Stability against breakup of d d d π⁻ π⁻

Five point charges move in continuous three-dimensional space, with H = Σ pᵢ²/2mᵢ + Σᵢ<ⱼ qᵢqⱼ/rᵢⱼ and ħ = 1. Particles 1 to 5 are d, d, d, π⁻, π⁻, with charges +1, +1, +1, −1, −1 and masses 17.75, 17.75, 17.75, 1.321, 1.321 in muon masses, so that energies are in muonic hartree. Only Coulomb forces act, and nothing decays. E is the bottom of the spectrum, at zero total momentum. No exclusion principle is imposed, as if identical particles were bosons or all had different internal states. Labels such as 14 name groups of particles. Is there a bound state, and by how much?

All bounds are rounded outwards (lower ones down, upper ones up), with T and the required −V rounded up. Percentages come from the printed numbers and, except the first trial function's, are rounded down.

By the HVZ theorem the continuum starts at the lowest breakup into two fragments. A trial energy proves binding only against lower bounds on those. A fragment with no attraction counts as 0, and a pair with attraction −g/r and ν = 1/mᵢ + 1/mⱼ has −g²/(2ν). Triples are bounded below by a verified local energy (Barta) or by their pairs, and quadruples by a splitting into triples or by H₂'s clamped-nuclei curve. Upper bounds come from Gaussians or from their own breakups. Rounded outwards:
14 (d π⁻), 15, 24, 25, 34, 35: g = 1, ν = 1/17.75 + 1/1.321, energy [−0.61475, −0.61474]
124 (d d π⁻), 125, 134, 135, 234, 235: [−0.68607, −0.68447], at least 11% below its pair 14
145 (d π⁻ π⁻), 245, 345: [−0.64962, −0.64640], at least 5.1% below its pair 14
1234 (d d d π⁻), 1235: [−1.08758, −0.68447]
1245 (d d π⁻ π⁻), 1345, 2345: [−1.40150, −1.33617]

The breakups, up to symmetry, are:
fragments | their charges | energy
1245 + 3 | 0, +1 | [−1.40150, −1.33617]
124 + 35 | +1, 0 | [−1.30082, −1.29921]
1234 + 5 | +2, −1 | [−1.08758, −0.68447]
145 + 23 | −1, +2 | [−0.64962, −0.64640]
123 + 45 | +3, −2 | 0
The lowest is 1245 + 3.

A first trial function is exp(−Σ aᵢⱼrᵢⱼ²), with a₁₄ = a₁₅ = a₂₄ = a₂₅ = a₃₄ = a₃₅ = 0.12 and the rest zero. Its kinetic energy is (3/2)Σaν ≈ (3/2)(6 × 0.12 × 0.8133) ≈ 0.878. Each ⟨1/r⟩ is √(8/(πΩ)), where Ω is the pair's resistance in a network of conductances aᵢⱼ: Ω₁₂ = Ω₁₃ = Ω₂₃ = 8.333, Ω₁₄ = Ω₁₅ = Ω₂₄ = Ω₂₅ = Ω₃₄ = Ω₃₅ = 5.556, Ω₄₅ = 5.556. The potential energy is 3 × 0.5528 − 6 × 0.6770 + 0.6770 ≈ −1.727. The total, about −0.849, is 39% short of −1.40150.

Sums of such Gaussians, symmetrized and with every aᵢⱼ locally optimized as a random search adds terms, under a growing cap on their widths, give in ball arithmetic the upper bounds U. Margins are relative, and rounded down.
Gaussians | U | margin below −1.40150 | below −1.33617 (no proof) | seconds
1 | −1.231 | −12.2% | −7.88% | 0.1
4 | −1.405 | 0.249% | 5.15% | 0.3
12 | −1.454 | 3.74% | 8.81% | 2.1
35 | −1.46600 | 4.60% | 9.71% | 5.4
100 | −1.46767 | 4.72% | 9.84% | 16
300 | −1.46786 | 4.73% | 9.85% | 100

U first passes −1.40150 with four Gaussians. The system is bound, by at least 0.0663. A separate splitting of H into triples gives E ≥ −2.4852, so the binding energy is at most 1.15.

In the last trial state (⟨1/r⟩ is rounded so as to raise the energy, and ⟨r⟩ is uncertified):
pairs | qᵢqⱼ | ⟨1/r⟩ | ⟨r⟩ | ⟨r⟩ of the pair alone
12, 13, 23 | +1 | 0.58377 | 1.96 | –
14, 15, 24, 25, 34, 35 | −1 | 0.88726 | 1.66 | 1.22
45 | +1 | 0.63659 | 2.00 | –
Its potential energy is thus V ≤ −2.9356, and its kinetic energy is found to be T ≤ 0.92041/m₁ + 0.92041/m₂ + 0.92041/m₃ + 0.86679/m₄ + 0.86679/m₅. For other masses the same state, best dilated, gives E ≤ −V²/(4T). That proves binding if it's below each breakup whose fragments don't have opposite charges, since a 1/r tail binds any that do. For a fragment of three or more, lighter particles keep the lower bound, and ones f times as heavy at worst multiply it by f. For example:
change | T | E ≤ | those breakups ≥ | verdict
m₁ × 0.8 | 1.4809 | −1.4548 | −1.4015 (1 + 2345) | bound
m₁ × 1.25 | 1.4576 | −1.4780 | −1.7519 (1245 + 3) | undecided
m₄ × 0.8 | 1.6320 | −1.3201 | −1.4015 (1 + 2345) | undecided
m₄ × 1.25 | 1.3367 | −1.6117 | −1.7519 (1 + 2345) | undecided
m₁, m₂ and m₃ × 0.8 | 1.5068 | −1.4298 | −1.4015 (1 + 2345) | bound
m₁, m₂ and m₃ × 1.25 | 1.4368 | −1.4994 | −1.7519 (1 + 2345) | undecided
m₄ and m₅ × 0.8 | 1.7960 | −1.1995 | −1.4015 (1 + 2345) | undecided
m₄ and m₅ × 1.25 | 1.2055 | −1.7871 | −1.7519 (1 + 2345) | bound
At the original masses it's enough that −V ≥ 2.8687 > √(4 × 1.4679 × 1.40150). The repulsions add up to at most 2.388 and can only raise thresholds, so they could all be 2.8% stronger.